Spin conditions in density-matrix bounds: H₂NSH⁺ with its H1–N–S–H3 dihedral at 100°, (7e, 6o)

The model geometry is planar Cs, with these bond lengths in Å: N–S 1.63; N–H1 1.02; N–H2 1.02; S–H3 1.35. Angles: H1–N–S 118°, H2–N–S 124°, H3–S–N 97°. Dihedral: H1–N–S–H3 180°. From there the two halves turn rigidly about N–S, until the dihedral H1–N–S–H3 is 100°. H is the Coulomb Hamiltonian of 7 electrons in the 6 natural orbitals of a doublet CASSCF/cc-pVDZ solution, with 9 inner orbitals kept full. This finite model is defined by its integrals in double precision, and its lower bounds say nothing about the continuum.

Orbitals (main atomic weights):
1: π(N–S); S 3p 67%, N 2p 22%
2: σ(N–H1); N 2p 40%, H1 1s 29%
3: σ(N–S); N 2p 53%, S 3p 34%
4: π*(N–S); N 2p 76%, S 3p 16%
5: σ*(N–S); S 3p 53%, N 2p 22%
6: σ*(N–H1); H1 1s 61%, N 2p 23%

The determinant Φ with occupations |222100⟩ and unpaired spins up lies at −453.3774 hartree. E is H's lowest doublet eigenvalue, in millihartree (mEh) from there, and −E will be called the correlation energy. How much does each way of imposing the spin tighten the lower bound, and can the bounds order the doublet and the quartet of this H?

Energy bounds are rounded outwards (lower ones down, upper ones up). The gaps and percentages that follow come from the printed numbers.

⟨H⟩ is linear in the one- and two-electron density matrices (the moments), so its minimum under conditions that every state obeys is a lower bound, here certified in interval arithmetic. The minimizing moments are called the optimum. With annihilators a, occupations n = a†a and their total N, ⟨B†B⟩ ≥ 0 for any linear combination B of monomials aa (D), a†a† (Q) or a†a (G). For aaa (T1) or a†aa (T2), the three-electron terms cancel in ⟨B†B + BB†⟩ ≥ 0. T2′ is ⟨B†B + CC†⟩ ≥ 0, where C is of type a†aa and B adds single annihilators to it.

Full CI (210 doublet functions) gives a state Ψ with the leading weights |222100⟩ 0.969, |121210⟩ 0.0093, |220120⟩ 0.0059, |202102⟩ 0.0051, |211102⟩ 0.0017, |211111⟩ 0.0016 and occupations 1.988, 1.981, 1.971, 1.011, 0.029, 0.020. Ψ proves E ≤ −54.779 and is numerically exact, so a lower bound's gap to that is its own slack. The lowest quartet (led by |122110⟩ 0.850, |221110⟩ 0.101) is at most 415.948 and the lowest sextet (led by |112111⟩ 0.598, |121111⟩ 0.374) is at most 1217.7.

With only ⟨X(N − 7)⟩ = 0, for X = 1 or a†a, every spin is admitted. ⟨X(S_z − 1/2)⟩ = 0 admits every S ≥ 1/2. ⟨S²⟩ = 3/4 can also be put on spin-averaged moments. One can also fix ⟨S²⟩ together with any S_z of the doublet. In the top component, S_z = 1/2, which is Ψ's and has 4 ↑ and 3 ↓ electrons, ⟨S₋S₊⟩ = 3/4 − 1/2×3/2 = 0, so ⟨XS₊⟩ = 0 as well.

Lower bounds on E, with gaps over the correlation energy (– was not run):
imposed | moments | DQG | DQG+T1 | DQG+T1+T2′ | seconds | ⟨S²⟩ at DQG
no spin | 372 | −62.10 (13%) | −57.23 (4.5%) | −55.065 (0.52%) | 0.09/0.2/1.3 | 0.73
S², averaged | 372 | −61.85 (13%) | −56.655 (3.4%) | −55.063 (0.52%) | 0.09/0.2/1.2 | 0.75
S_z = 1/2 alone | 948 | −57.49 (4.9%) | −55.579 (1.5%) | – | 0.6/0.9 | 0.75
S², S_z = 1/2, S₊ | 948 | −57.41 (4.8%) | −55.562 (1.4%) | −54.872 (0.17%) | 0.6/0.9/6.4 | 0.75

The top component closes 63% of the averaged DQG gap.

Even in the top component, the DQG optimum violates T1, for example on orbitals 2 [σ(N–H1)], 3 [σ(N–S)], 5 [σ*(N–S)] and 6 [σ*(N–H1)]. Take B₁ = a₆↓a₃↓a₃↑, B₂ = a₆↓a₃↓a₂↑ and B₃ = a₅↓a₃↓a₃↑ (braces are anticommutators).
rounded mean of | Ψ | DQG
{B₁†, B₁} = n₃↑n₃↓n₆↓ + (1−n₃↑)(1−n₃↓)(1−n₆↓) = 1 − n₃↑ − n₃↓ − n₆↓ + n₃↑n₃↓ + n₃↑n₆↓ + n₃↓n₆↓ | 0.0122 | 0.0096
{B₂†, B₂} = n₂↑n₃↓n₆↓ + (1−n₂↑)(1−n₃↓)(1−n₆↓) | 0.0027 | 0.0020
{B₃†, B₃} = n₃↑n₃↓n₅↓ + (1−n₃↑)(1−n₃↓)(1−n₅↓) | 0.0018 | 0.0015
{B₁†, B₂} = [n₃↓n₆↓ − (1−n₃↓)(1−n₆↓)]a†₃↑a₂↑ = −(1 − n₃↓ − n₆↓)a†₃↑a₂↑ | 0.0029 | 0.0028
{B₁†, B₃} = [n₃↑n₃↓ − (1−n₃↑)(1−n₃↓)]a†₆↓a₅↓ = −(1 − n₃↑ − n₃↓)a†₆↓a₅↓ | 0.0029 | 0.0031
{B₂†, B₃} = [n₃↓ + (1−n₃↓)]a†₂↑a†₆↓a₅↓a₃↑ = a†₂↑a†₆↓a₅↓a₃↑ | 0.0001 | −0.0018
For B = B₁ − 2B₂ − 2B₃, the last column gives ⟨B†B + BB†⟩ = 0.0096 + 4×0.0020 + 4×0.0015 − 4×0.0028 − 4×0.0031 − 8×0.0018 = −0.0144, against 0.0078 in Ψ. Alone, this 3×3 block gives E ≥ −57.37, closing 1.5% of the gap.

There too, the DQG optimum violates T2, for example on orbitals 2 [σ(N–H1)], 3 [σ(N–S)], 5 [σ*(N–S)] and 6 [σ*(N–H1)]. Take B₁ = a†₃↓a₆↑a₂↑ and B₂ = a†₆↓a₆↑a₅↑.
rounded mean of | Ψ | DQG
{B₁†, B₁} = n₂↑(1−n₃↓)n₆↑ + (1−n₂↑)n₃↓(1−n₆↑) = n₃↓ − n₂↑n₃↓ + n₂↑n₆↑ − n₃↓n₆↑ | 0.0013 | 0.0020
{B₂†, B₂} = n₅↑n₆↑(1−n₆↓) + (1−n₅↑)(1−n₆↑)n₆↓ | 0.0013 | 0.0006
{B₁†, B₂} = [n₆↑ + (1−n₆↑)]a†₂↑a†₆↓a₅↑a₃↓ = a†₂↑a†₆↓a₅↑a₃↓ | 0.0007 | 0.0022
In the last column the cross term's size exceeds the Cauchy–Schwarz limit √(0.0020×0.0006) = 0.0011. For B = B₁ − B₂, ⟨B†B + BB†⟩ = 0.0020 + 0.0006 − 2×0.0022 = −0.0018, against 0.0012 in Ψ. Alone, this 2×2 block gains next to nothing.

With averaged moments, the DQG optimum violates T1, for example on orbitals 2 [σ(N–H1)], 3 [σ(N–S)] and 5 [σ*(N–S)]. Take B₁ = a₅↑a₃↓a₃↑ and B₂ = a₅↑a₃↑a₂↓.
rounded mean of | averaged Ψ | DQG
{B₁†, B₁} = n₃↑n₃↓n₅↑ + (1−n₃↑)(1−n₃↓)(1−n₅↑) = 1 − n₃↑ − n₃↓ − n₅↑ + n₃↑n₃↓ + n₃↑n₅↑ + n₃↓n₅↑ | 0.0020 | 0.0011
{B₂†, B₂} = n₂↓n₃↑n₅↑ + (1−n₂↓)(1−n₃↑)(1−n₅↑) | 0.0023 | −0.0002
{B₁†, B₂} = −[n₃↑n₅↑ − (1−n₃↑)(1−n₅↑)]a†₃↓a₂↓ = (1 − n₃↑ − n₅↑)a†₃↓a₂↓ | 0.0011 | 0.0021
The last column's −0.0002 for B₂ is already impossible, and the cross term makes it worse. For B = B₁ − B₂, ⟨B†B + BB†⟩ = 0.0011 − 0.0002 − 2×0.0021 = −0.0033, against 0.0021 in the averaged Ψ.

The quartet is bounded with averaged moments and ⟨S²⟩ = 15/4. With the top component's bounds and the two trial energies, that encloses its height above the doublet.
conditions | quartet ≥ | at least | at most
DQG | 393.2 | 393.2 − (−54.779) = 447.979 | 415.948 − (−57.41) = 473.358
DQG+T1 | 409.63 | 409.63 − (−54.779) = 464.409 | 415.948 − (−55.562) = 471.510
DQG+T1+T2′ | 412.31 | 412.31 − (−54.779) = 467.089 | 415.948 − (−54.872) = 470.820
DQG proves that the doublet is the lower of the two in these orbitals, and the last rung pins the splitting to a width of 3.731, or 0.79% of the trial energies' difference.